Sharing out the kinetic energy in H₁₂¹¹⁺ as a hexagon with spokes

Nuclei 1–6 (charge 1) are at height z = 0, 0.6 from the z axis, at azimuths 0°, 60°, …, 300°; nuclei 7–12 (charge 1) are at height z = 0, 1.08 from the z axis, at azimuths 0°, 60°, …, 300°. They are held fixed. An electron in ℝ³, at distances r₁, …, r₁₂ from them, has H = −½Δ − 1/r₁ − … − 1/r₁₂ in atomic units. How well do fragments of fewer than 12 nuclei bound its ground energy E from below?

Bounds are rounded outwards (lower ones down, upper ones up). Gaps, and the percentages of them closed, come from the printed bounds.

The point group D₆h makes the sites within {1–6} and {7–12} equivalent. The distances are
site | to 1–6 | to 7–12
1 | 0.6 (×2), 1.04 (×2), 1.2 | 0.48, 0.937 (×2), 1.47 (×2), 1.68
7 | 0.48, 0.937 (×2), 1.47 (×2), 1.68 | 1.08 (×2), 1.87 (×2), 2.16

If H is an average of Hamiltonians with charges on fewer sites, E is at least the average of their ground energies, since H's ground state is a trial state for each of these fragments. If each fragment's weight is shared among its images under D₆h, it's enough to match the total charges 6 on {1–6} and 6 on {7–12}. Single atoms do best with charge 12 each and the weights 1/2 and 1/2, which gives E ≥ −72. For more sites, a search with linear programs picks weights, and charges in steps of 0.5. Beyond pairs it skips some sets of sites, favouring the most spread out. Pairs are certified in spheroidal coordinates, larger fragments by Birman–Schwinger.

With nearest-neighbour pairs:
−½Δ − 6/r₁ − 6/r₇ (sites 0.48 apart) ≥ −33.44, weight 1
Its images average to H, so E ≥ −33.44.

With all pairs:
−½Δ − 6/r₁ − 6/r₁₀ (sites 1.68 apart) ≥ −21.60, weight 1
Its images average to H, so E ≥ −21.60.

With triples:
−½Δ − 4/r₁ − 4/r₃ − 4/r₁₁ (sites 1.04, 1.47, 1.47 apart) ≥ −15.38, weight 1/2
−½Δ − 4/r₁ − 4/r₉ − 4/r₁₁ (sites 1.47, 1.47, 1.87 apart) ≥ −13.65, weight 1/2
The charges add up: (1/2)(8) + (1/2)(4) = 6 on {1–6}; (1/2)(4) + (1/2)(8) = 6 on {7–12}. So E ≥ −(1/2)(15.38) − (1/2)(13.65) ≥ −14.52.

With quadruples:
−½Δ − 3/r₁ − 3/r₄ − 3/r₈ − 3/r₁₁ (sites 1.2, 0.937, 1.47, 1.47, 0.937, 2.16 apart) ≥ −13.19, weight 1
Its images average to H, so E ≥ −13.19.

All 12 nuclei together, with 18 Sturmian shells each, give −12.2275 ≤ E ≤ −12.2255 in 2.8 s. Gaps are measured from −12.2255.
fragments | site sets tried | lower | gap/(−E) | previous gap closed | added time
atoms | 2 | −72 | 489% | – | –
nearest-neighbour pairs | 1 | −33.44 | 174% | 65% | 80 ms
all pairs | 10 | −21.60 | 77% | 56% | 0.6 s
triples | 8 | −14.52 | 19% | 76% | 12 s
quadruples | 9 | −13.19 | 7.9% | 58% | 17 s

By weight, the chosen pairs are 1.68 apart, against 1.20 over all 66 pairs. Searching again without one pair and its equivalents takes −21.60 to −21.99 for {1,10}. The pair bound lets each fragment choose its own state, with these uncertified moments:
state | ⟨−½Δ⟩ | ⟨1/r⟩ at 1–6 | ⟨1/r⟩ at 7–12
{1,10}, charges 6, 6 | 17.9 | 3.29 | 3.29
all 12 | 2.4 | 1.48 | 0.961
On average they pay 17.9 of kinetic energy for 39.5 of attraction, where the real state pays 2.4 for 14.6.

The nuclei repel by at least 65.43, so the −33.44 from nearest-neighbour pairs, unlike the atoms' bound, puts this geometry above −0.5, the energy of hydrogen and 11 distant bare nuclei.